An exciton in a dielectric quantum well

Both carriers lie in the midplane of a slab of width L = 2, with 7/3 times its surroundings' permittivity, so v = 1/r + 2Σ 0.4ⁿ/√(r² + 4n²) over n ≥ 1. In excitonic units the relative motion in the continuum plane has H = −½∇² + V, with V = −v. Enclose E, the lowest level with angular momentum m = 2.

Bounds are rounded outwards (lower ones down, upper ones up), and coefficients so as to lower each tangent and raise the parabola. Gaps and percentages come from the printed numbers.

On radial functions, with measure r dr, H = −½(d²/dr² + (1/r)d/dr) + 2/r² + V. Near 0, v ≈ 1/r + 0.5108, and far out v ≈ (7/3)/r − (280/27)/r³. Since V ≥ −(7/3)/r, the Coulomb level with no nodes, n = 5/2, gives E ≥ −(7/3)²/(2·2.5²) = −98/225. V is convex in 1/r, so it lies above its tangent at r = 3.7, −0.0953 − 1.669/r. Hence E ≥ −0.0953 − 1.669²/(2·2.5²) ≥ −0.3182. V is concave in r², so it lies below the parabola −0.606 + 0.007346r² that touches at r = 5. Its frequency is ω = √0.014692, so E ≤ −0.606 + 3ω ≤ −0.242.

The positive function ψ = r² (r + 2)^(0.76) exp(−0.78r) has
  Hψ/ψ = V − 0.3042 + 1/r + 1.5428/(r + 2) + 0.0912/(r + 2)².
Interval arithmetic shows that this exceeds −0.308 everywhere, so by Barta's theorem E does too.
Some values, each from the unrounded v:
r | r·v | V | tangent | parabola | Hψ/ψ
0.1 | 1.05 | −10.5 | −16.8 | −0.606 | −0.0592
0.5 | 1.25 | −2.50 | −3.43 | −0.604 | −0.171
1 | 1.47 | −1.47 | −1.76 | −0.599 | −0.246
2 | 1.77 | −0.884 | −0.930 | −0.577 | −0.297
3 | 1.94 | −0.647 | −0.652 | −0.540 | −0.306
5 | 2.12 | −0.423 | −0.429 | −0.422 | −0.305
7 | 2.20 | −0.314 | −0.334 | −0.246 | −0.303
10 | 2.25 | −0.225 | −0.262 | 0.129 | −0.300
20 | 2.31 | −0.115 | −0.179 | 2.33 | −0.299

Temple's E ≥ ⟨H⟩ − variance/(ρ − ⟨H⟩) needs a floor ρ under all but one level of m = 2. The tangent at r = 6.4, with n = 7/2, gives −0.0344 − 1.958²/(2·3.5²) ≥ −0.1909. That is used as ρ. The trial φ = r² (1 + 0.42r)exp(−0.82r) has Hφ = r² (0.4492 − 0.141204r)exp(−0.82r) + (V + 1/r)φ, so ⟨H⟩ ≈ 0.22117 − 0.52481 = −0.30364, the first term being kinetic, with variance 4.14e-5. Subtracting 4.14e-5/0.113 gives E ≥ −0.3041.

Lehmann's and Ritz's bounds from r² (1 + (α − 0.4)r)exp(−αr), with a geometric sequence of α chosen afresh in each row. The moments (uncertified) are Ritz's, and the variance is that of the mixture with the highest Temple bound. Gaps are relative to the binding at the best upper bound.
functions | first α | ratio | ⟨r⟩ | ⟨v⟩ | variance | lower | upper | gap/binding | seconds, given the α
1 | 0.82 | – | 4.42 | 0.525 | 4.1e-5 | −0.30401 | −0.30363 | 0.0013 | 0.004
2 | 0.54 | 1.5 | 4.50 | 0.518 | 2.3e-5 | −0.30386 | −0.30372 | 4.6e-4 | 0.005
3 | 0.75 | 1.2 | 4.50 | 0.517 | 1.3e-6 | −0.3037498 | −0.3037401 | 3.2e-5 | 0.006
5 | 0.7 | 1.2 | 4.50 | 0.517 | 2.8e-9 | −0.303740819 | −0.303740795 | 7.9e-8 | 0.008

So −0.303740819 ≤ E ≤ −0.303740795. Half of the variance comes from r < 1.3 with one function, and from r < 9.5 with 5. Relative to the binding energy, the earlier lower bounds fall short of the best upper one by 43% (Coulomb), 4.8% (tangent) and 1.4% (Barta).

Varying L:
L | tangent | parabola | lower | upper
0.7 | −0.3971 | −0.285 | −0.38443 | −0.38442
1.4 | −0.3499 | −0.26 | −0.33488 | −0.33487
2 | −0.3182 | −0.242 | −0.30375 | −0.30374
2.8 | −0.2854 | −0.2223 | −0.27278 | −0.27277
5.6 | −0.2185 | −0.1756 | −0.21059 | −0.21058